One hole at infinite repulsion on a graph of seven sites and eleven bonds

Six electrons, at most one to a site, move with the hopping T for each spin, whose one-particle matrix is also called T. For this Hamiltonian H, enclose the lowest eigenvalue E₀, and compare it with the fully polarized states, for
  (a) T = −(3c₁†c₂ + c₁†c₃ + 3c₂†c₃ + 3c₂†c₄ + c₃†c₄ + c₃†c₅ + 3c₄†c₅ + 3c₄†c₆ + c₄†c₇ + 3c₅†c₇ + c₆†c₇ + h.c.)
  (b) T = −(c₁†c₂ + c₁†c₃ + c₂†c₃ + 3c₂†c₄ + c₃†c₄ + c₃†c₅ + c₄†c₅ + 3c₄†c₆ + c₄†c₇ + c₅†c₇ + 3c₆†c₇ + h.c.)
  (c) T = (c₁†c₂ + c₁†c₃ + c₂†c₃ + 3c₂†c₄ + 3c₃†c₄ + c₃†c₅ + c₄†c₅ + c₄†c₆ + 3c₄†c₇ + c₅†c₇ + c₆†c₇ + h.c.)
  (d) T = (c₁†c₂ + c₁†c₃ + 3c₂†c₃ + c₂†c₄ + 3c₃†c₄ + c₃†c₅ + c₄†c₅ + c₄†c₆ + c₄†c₇ + c₅†c₇ + 3c₆†c₇ + h.c.)

Bounds are rounded outwards (lower ones down, upper ones up). Percentages come from the rounded numbers as printed.

(a) Split a state by the hole's site. Each hop maps one part unitarily onto another, so by Cauchy–Schwarz the energy is at least that of one particle whose amplitudes are the parts' norms, with every hopping negative (Nagaoka). For a positive vector, the least ratio of image to vector bounds that matrix from below. The negative hoppings map (9, 17, 13, 20, 14, 10, 10) to (−64, −126, −94, −146, −103, −70, −72), so E₀ ≥ −126/17 ≥ −7.4118.

Among polarized electrons the hole moves with −T. For the hole's amplitudes x in a polarized state, xᵀ(6 − T)x = (1/6)(6x₁ + 3x₂ + x₃)² + (1/6)(3x₄ + 6x₆ + x₇)² + (1/18)(9x₂ + 5x₃ + 6x₄)² + (1/210)(3x₄ + 18x₅ + 35x₇)² + (1/360)(40x₃ − 6x₄ + 9x₅)² + (3/616)(22x₄ + 27x₅)² + (15/22)x₅², so no polarized state lies below −6.

Pair the electrons instead, in singlets (i,j) = (c†ᵢ↑c†ⱼ↓ + c†ⱼ↑c†ᵢ↓)/√2, and add up one pairing for each site of the hole:
hole | singlets | amplitude a
1 | (2,3)(4,7)(5,6) | 4
2 | (1,3)(4,7)(5,6) | 7
3 | (1,2)(4,7)(5,6) | 4
4 | (1,3)(2,7)(5,6) | 6
5 | (1,3)(2,7)(4,6) | 4
6 | (1,3)(2,7)(4,5) | 3
7 | (1,3)(2,5)(4,6) | 1
A hop moves one end of a singlet, and each loop of 2k sites by which two pairings differ gives their overlap a factor (−½)ᵏ⁻¹. The hops have the overlaps 1 on 1–2, 1–3, 2–3, 2–4, 4–5, 4–6, 5–7; −1/2 on 3–4, 4–7, 6–7; 1/4 on 3–5. So ⟨H⟩ = −2Σ |Tᵢⱼ|·overlap·aᵢaⱼ/Σ aᵢ² = −2(84 + 16 + 84 + 126 − 12 + 4 + 72 + 54 − 3 + 12 − 3/2)/143 = −67/11 ≤ −6.0909, and no ground state is fully polarized.

Hence −7.4118 ≤ E₀ ≤ −6.0909, a gap of 22% of the trial energy's depth below the spectrum's mean (at 0). Numerically (uncertified) E₀ ≈ −6.6247, so the lower bound has 60% of the slack.

(b) The negative hoppings map (4, 14, 9, 23, 9, 20, 16) to (−23, −82, −50, −136, −48, −117, −92), so E₀ ≥ −136/23 ≥ −5.9131.

For the hole's amplitudes x in a polarized state, xᵀ(5 − T)x = (1/5)(5x₁ + x₂ + x₃)² + (1/5)(3x₄ + 5x₆ + 3x₇)² + (1/80)(−4x₄ + 5x₅ + 16x₇)² + (1/120)(24x₂ + 4x₃ + 15x₄)² + (1/72)(4x₃ + 9x₄ + 10x₅)² + (2/45)(10x₃ + x₅)² + (781/240)x₅², so no polarized state lies below −5.

Pair the electrons instead:
hole | singlets | amplitude a
1 | (2,4)(3,5)(6,7) | 1
2 | (1,4)(3,5)(6,7) | 4
3 | (1,2)(4,5)(6,7) | 1
4 | (1,2)(3,5)(6,7) | 7
5 | (1,2)(3,6)(4,7) | −1
6 | (1,2)(3,5)(4,7) | 7
7 | (1,2)(3,5)(4,6) | 5
The hops have the overlaps 1 on 1–2, 2–4, 3–4, 4–6, 4–7, 6–7; −1/2 on 1–3, 2–3, 3–5, 4–5, 5–7. So ⟨H⟩ = −2(4 − 1/2 − 2 + 84 + 7 + 1/2 + 7/2 + 147 + 35 + 5/2 + 105)/142 = −386/71 ≤ −5.4366, and no ground state is fully polarized.

Hence −5.9131 ≤ E₀ ≤ −5.4366, a gap of 8.8% of the trial energy's depth below the spectrum's mean (at 0). Numerically E₀ ≈ −5.5777, so the lower bound has 70% of the slack.

(c) The negative hoppings map (5, 15, 16, 24, 9, 7, 14) to (−31, −93, −101, −151, −54, −38, −88), so E₀ ≥ −101/16 = −6.3125.

Here −T already has only negative hoppings, so a polarized state is a ground state. The amplitudes (2, 6, 6, 9, 3, 2, 5) go to (−12, −35, −38, −56, −20, −14, −32), and ⟨H⟩ = −1214/195 ≤ −6.2256.

Hence −6.3125 ≤ E₀ ≤ −6.2256, a gap of 1.4% of the trial energy's depth below the spectrum's mean (at 0). Numerically E₀ ≈ −6.2358, so the lower bound has 88% of the slack.

(d) The negative hoppings map (6, 14, 19, 17, 8, 8, 9) to (−33, −80, −107, −96, −45, −44, −49), so E₀ ≥ −40/7 ≥ −5.7143.

Here −T already has only negative hoppings, so a polarized state is a ground state. The amplitudes (2, 5, 7, 6, 3, 3, 3) go to (−12, −29, −38, −35, −16, −15, −18), and ⟨H⟩ = −792/141 = −264/47 ≤ −5.6170.

Hence −5.7143 ≤ E₀ ≤ −5.6170, a gap of 1.7% of the trial energy's depth below the spectrum's mean (at 0). Numerically E₀ ≈ −5.6259, so the lower bound has 91% of the slack.